Is the CCSD density matrix that of any state? Methyldiazene (CH₃NNH) with its H1–N1–N2–C dihedral at 90°, (6e, 6o)

The model geometry is Cs, with these bond lengths in Å: N1–N2 1.23; C–N2 1.45; N1–H1 1.03; C–H2 1.10; C–H3, C–H4 1.10. Angles: N1–N2–C 113°, H2–C–N2 113°, H3–C–N2 108°, H1–N1–N2 107°. Dihedrals: H3–C–N2–N1 −122°, N1–N2–C–H2 0°, H1–N1–N2–C 180°. From there the two halves turn rigidly about N1–N2, until the dihedral H1–N1–N2–C is 90°. H is the Coulomb Hamiltonian of 6 electrons in the 6 natural orbitals of a singlet CASSCF/cc-pVDZ solution, with 9 inner orbitals kept full. This finite model is defined by its integrals in double precision, and its lower bounds say nothing about the continuum.

Orbitals (main atomic weights):
1: σ(N1–N2); N1 2p 44%, N2 2p 44%
2: σ(N1–H1); N1 2p 55%, H1 1s 33%
3: mixed; N1 2p 51%, N2 2p 43%
4: π*(N1–N2); N2 2p 46%, N1 2p 41%
5: σ*(N1–H1); H1 1s 49%, N1 2p 25%
6: σ*(N1–N2); N1 2p 39%, N2 2p 30%

The determinant Φ with occupations |222000⟩ lies at −148.8992 hartree. E is H's lowest singlet eigenvalue, in millihartree (mEh) from there, and −E will be called the correlation energy. Which positivity conditions do the CCSD moments break, and does that take the CCSD energy below E?

Energy bounds are rounded outwards (lower ones down, upper ones up), and the Hartree–Fock, MP2, CCSD and CCSD(T) energies towards E. The bounds' gaps, and the percentages that follow, come from the printed numbers.

⟨H⟩ is linear in the one- and two-electron density matrices (the moments), so its minimum under conditions that every state obeys is a lower bound, here certified in interval arithmetic. The minimizing moments are called the optimum. With annihilators a, occupations n = a†a and their total N, ⟨B†B⟩ ≥ 0 for any linear combination B of monomials aa (D), a†a† (Q) or a†a (G). For aaa (T1) or a†aa (T2), the three-electron terms cancel in ⟨B†B + BB†⟩ ≥ 0. The moments are spin-invariant, and obey the sum rules ⟨X(N − 6)⟩ = ⟨XS_z⟩ = 0 for X = 1 or a†a.

Full CI (175 singlet functions) gives a state Ψ with the leading weights |222000⟩ 0.878, |220200⟩ 0.091, |121101⟩ 0.0063, |202020⟩ 0.0053, |211110⟩ 0.0032, |022002⟩ 0.0026. Ψ proves E ≤ −122.687 and is numerically exact, so a lower bound's gap to that is its own slack. MP2, CCSD (iterated from the CISD amplitudes) and CCSD(T) are floating-point values for the same H, on the restricted Hartree–Fock solution that Φ relaxes to. Its HOMO–LUMO gap is 0.53 hartree. In mEh from Φ, it lies at −1.122, MP2 at −90.810, CCSD at −121.494 and CCSD(T) at −121.961.

The CCSD moments are symmetrized matrix elements between its left (Λ) and right states. They obey the sum rules and give its energy, but since the two states differ, squares need not be positive. Like the optima, they are uncertified. In this selection, n with no arrow counts both spins, and S is an orbital's spin.
rounded mean of | Ψ | CCSD | DQG+T1+T2 | DQG
n₁ | 1.979 | 1.980 | 1.979 | 1.976
n₂ | 1.973 | 1.974 | 1.973 | 1.970
n₃ | 1.799 | 1.804 | 1.799 | 1.781
n₄ | 0.203 | 0.198 | 0.203 | 0.221
n₅ | 0.025 | 0.024 | 0.025 | 0.027
n₆ | 0.021 | 0.020 | 0.021 | 0.025
a†₄↑a†₄↓a₃↓a₃↑ | −0.288 | −0.286 | −0.288 | −0.304
a†₅↑a†₅↓a₂↓a₂↑ | −0.077 | −0.077 | −0.078 | −0.088
a†₆↑a†₆↓a₁↓a₁↑ | −0.056 | −0.056 | −0.057 | −0.065
S₃·S₄ | −0.005 | −0.004 | −0.005 | −0.002
S₄·S₅ | −0.004 | −0.004 | −0.004 | −0.004

An eigenvalue is the least value of a condition's mean square over B with coefficients of norm 1. For the CCSD moments:
condition | eigenvalue | its operator B
D | −0.00022 | 0.59 a₄↓a₄↑ − 0.49 a₅↓a₅↑ − 0.40 a₆↓a₆↑ + 0.32 a₅↓a₄↑ − 0.32 a₅↑a₄↓ + …
Q | −0.00022 | 0.70 a†₃↑a†₃↓ − 0.51 a†₁↑a†₁↓ − 0.36 a†₂↑a†₂↓ + 0.21 a†₄↑a†₄↓ − 0.19 a†₂↑a†₃↓ + …
G | −0.00033 | 0.40 a†₂↑a₅↑ + 0.40 a†₂↓a₅↓ + 0.39 a†₁↑a₆↑ + 0.39 a†₁↓a₆↓ + 0.28 a†₃↑a₄↑ + …
T1 | −0.00003 | 0.46 a₄↓a₄↑a₂↑ − 0.31 a₆↑a₄↓a₃↑ + 0.30 a₆↑a₄↓a₁↑ − 0.26 a₅↓a₅↑a₂↑ + 0.25 a₅↑a₄↓a₂↑ + …
T2 | −0.00077 | 0.49 n₄↓a₃↑ + 0.42 n₄↑a₃↑ − 0.38 a†₃↓a₄↓a₄↑ − 0.32 n₃↓a₃↑ + 0.21 n₅↓a₃↑ + …

CCSD violates D, for example on orbitals 1 [σ(N1–N2)], 2 [σ(N1–H1)], 4 [π*(N1–N2)], 5 [σ*(N1–H1)] and 6 [σ*(N1–N2)]. Take B₁ = a₂↑a₁↑, B₂ = a₆↑a₄↑ and B₃ = a₆↑a₅↑.
rounded mean of | Ψ | CCSD
B₁†B₁ = n₁↑n₂↑ | 0.976609 | 0.977156
B₂†B₂ = n₄↑n₆↑ | 0.001924 | 0.000737
B₃†B₃ = n₅↑n₆↑ | 0.000387 | 0.000218
B₁†B₂ = a†₁↑a†₂↑a₆↑a₄↑ | 0.009220 | 0.008974
B₁†B₃ = a†₁↑a†₂↑a₆↑a₅↑ | 0.014487 | 0.014102
B₂†B₃ = n₆↑a†₄↑a₅↑ | 0.000272 | 0.000256
For B = B₁ + 13B₂ − 69B₃, the last column gives ⟨B†B⟩ = 0.977156 + 169×0.000737 + 4761×0.000218 + 26×0.008974 − 138×0.014102 − 1794×0.000256 = −0.032409, against 0.896818 in Ψ.

CCSD violates Q, for example on orbitals 1 [σ(N1–N2)], 2 [σ(N1–H1)], 3 [mixed], 5 [σ*(N1–H1)] and 6 [σ*(N1–N2)]. Take B₁ = a†₅↑a†₆↑, B₂ = a†₁↑a†₃↑ and B₃ = a†₁↑a†₂↑.
rounded mean of | Ψ | CCSD
B₁†B₁ = (1−n₅↑)(1−n₆↑) = 1 − n₅↑ − n₆↑ + n₅↑n₆↑ | 0.977472 | 0.977924
B₂†B₂ = (1−n₁↑)(1−n₃↑) = 1 − n₁↑ − n₃↑ + n₁↑n₃↑ | 0.001675 | 0.000542
B₃†B₃ = (1−n₁↑)(1−n₂↑) = 1 − n₁↑ − n₂↑ + n₁↑n₂↑ | 0.000498 | 0.000302
B₁†B₂ = a₆↑a₅↑a†₁↑a†₃↑ = a†₁↑a†₃↑a₆↑a₅↑ | −0.003763 | −0.003776
B₁†B₃ = a₆↑a₅↑a†₁↑a†₂↑ = a†₁↑a†₂↑a₆↑a₅↑ | 0.014487 | 0.014102
B₂†B₃ = −(1 − n₁↑)a†₂↑a₃↑ | −0.000313 | −0.000293
For B = B₁ − 31B₂ − 69B₃, the last column gives ⟨B†B⟩ = 0.977924 + 961×0.000542 + 4761×0.000302 + 62×0.003776 − 138×0.014102 − 4278×0.000293 = −0.028810, against 1.853211 in Ψ.

The lower bounds L are:
conditions | L | gap over −E | seconds
DQ | −447.935 | 265% | 0.08
DQG | −131.111 | 6.9% | 0.1
DQG+T1 | −124.580 | 1.5% | 0.2
DQG+T1+T2 | −122.927 | 0.20% | 1.5
Each comes with an identity ⟨H⟩ − L = a sum of squares, which holds for any moments that obey the sum rules. Split by condition, the certificates found give, in mEh:
certificate | moments | D | Q | G | T1 | T2 | rounding | ⟨H⟩ − L
DQ | Ψ | 143.262 | 181.985 | – | – | – | 0.001 | 325.248
DQ | CCSD | 144.061 | 182.379 | – | – | – | 0.001 | 326.441
DQG | Ψ | 1.197 | 0.567 | 6.658 | – | – | 0.002 | 8.424
DQG | CCSD | 1.154 | 0.526 | 7.937 | – | – | 0.000 | 9.617
DQG+T1 | Ψ | 0.108 | 0.123 | 0.922 | 0.739 | – | 0.001 | 1.893
DQG+T1 | CCSD | 0.013 | −0.001 | 2.316 | 0.759 | – | −0.001 | 3.086
DQG+T1+T2 | Ψ | 0.002 | 0.002 | 0.115 | 0.004 | 0.117 | 0.000 | 0.240
DQG+T1+T2 | CCSD | 0.009 | 0.003 | 0.561 | 0.017 | 0.843 | 0.000 | 1.433

CCSD is at least 1.193 mEh above E (about 0.97% of −E), although no state has its moments. CCSD(T) is at least 0.726 mEh above E (about 0.59% of −E). MP2 is at least 31.877 mEh above E (about 26% of −E).